Sums of squares for a spin-½ chain with YXY, X and Z terms

Each site n ∈ ℤ has a spin ½, with Pauli matrices Xₙ, Yₙ, Zₙ, and

H = Σₙ [YₙXₙ₊₁Yₙ₊₂ + 0.25 Xₙ − Zₙ].

Bound the ground-state energy per site, e, by writing H as a constant plus squares.

Bounds are rounded outwards (lower ones down, upper ones up), but values after ≈ are rounded to the nearest. Gaps come from the printed numbers.

Term by term, e ≥ −2.25. Anticommuting terms do better: (Y₁X₂Y₃ + 0.25X₁ − Z₁)² = 2.0625, so e ≥ −√2.0625 ≥ −1.437.

A square A†A has a nonnegative mean, and a Pauli string's lies in [−1, 1]. Write ≃ for equality once summed over translates.
A = 2X₄ + Z₄ − 9iY₁Z₂ − 4iX₂Y₃ − 5iY₂X₃ + 12Y₂Y₃ − 2iY₂Z₃ − iY₁X₃ + 2iY₁Z₃ has A†A = 280 − 96Z₂ + 48X₃ − 120Z₃ + 2Y₁Y₂ + 2Z₂X₃ + 4Z₂Z₃ + 216Y₁X₂Y₃ − 48Y₁Y₂X₃ − 24Y₁Y₂Z₃ + 48Y₂Y₃X₄ + 24Y₂Y₃Z₄ ≃ 280 + 48X₁ − 216Z₁ + 2Y₁Y₂ + 2Z₁X₂ + 4Z₁Z₂ + 216Y₁X₂Y₃.
The summand of H is then ≃ (1/216) A†A − 35/27 + (1/36) X₁ − (1/108) Y₁Y₂ − (1/108) Z₁X₂ − (1/54) Z₁Z₂, so e ≥ −35/27 − 1/36 − 1/108 − 1/108 − 1/54 = −49/36 ≈ −1.3611.

Matrix-product states of bond dimension χ give e ≤ −1.114 (χ = 2), −1.221 (χ = 4) and −1.223 (χ = 8 to 32). The best product state found has −1.031, which puts the correlation energy at about 0.192. Gaps to −1.223 below are fractions of that.

A semidefinite program finds the best squares built from all strings, of limited length, in a window of sites, with leftover terms of H bounded by their size:

most factors | most sites spanned | window | strings | e ≥ | gap | time
1 | 1 | 4 | 13 | −2.031 | 421% | 0.02 s
1 | 1 | 12 | 37 | −2.031 | 421% | 0.03 s
2 | 2 | 4 | 40 | −1.307 | 44% | 0.04 s
2 | 2 | 10 | 112 | −1.264 | 21% | 0.4 s
2 | 3 | 6 | 100 | −1.267 | 23% | 0.3 s
3 | 3 | 4 | 112 | −1.296 | 38% | 0.2 s
3 | 3 | 6 | 208 | −1.263 | 21% | 3 s
2 | 3 | 10 | 184 | −1.249 | 14% | 2 s

So −1.249 ≤ e ≤ −1.223. The lower bound comes from the row (2, 3, 10), by a separate certificate that is not printed. The row (2, 2, 10) falls from −1.264 to −1.295 when the squares may not use YₙYₙ₊₁ anywhere, −1.292 without Yₙ, −1.286 without XₙXₙ₊₁, −1.284 without YₙXₙ₊₁, −1.284 without XₙYₙ₊₁, −1.280 without Xₙ, −1.273 without ZₙYₙ₊₁ and −1.273 without YₙZₙ₊₁. Other strings, which it uses no more than these, were not tested.

uncertified mean | best row's optimum | trial state
YₙXₙ₊₁Yₙ₊₂ | −0.588 | −0.492
Xₙ | −0.194 | −0.206
Zₙ | 0.613 | 0.680
YₙYₙ₊₁ | 0.014 | 0.012
ZₙXₙ₊₁ | −0.137 | −0.155
ZₙZₙ₊₁ | 0.579 | 0.649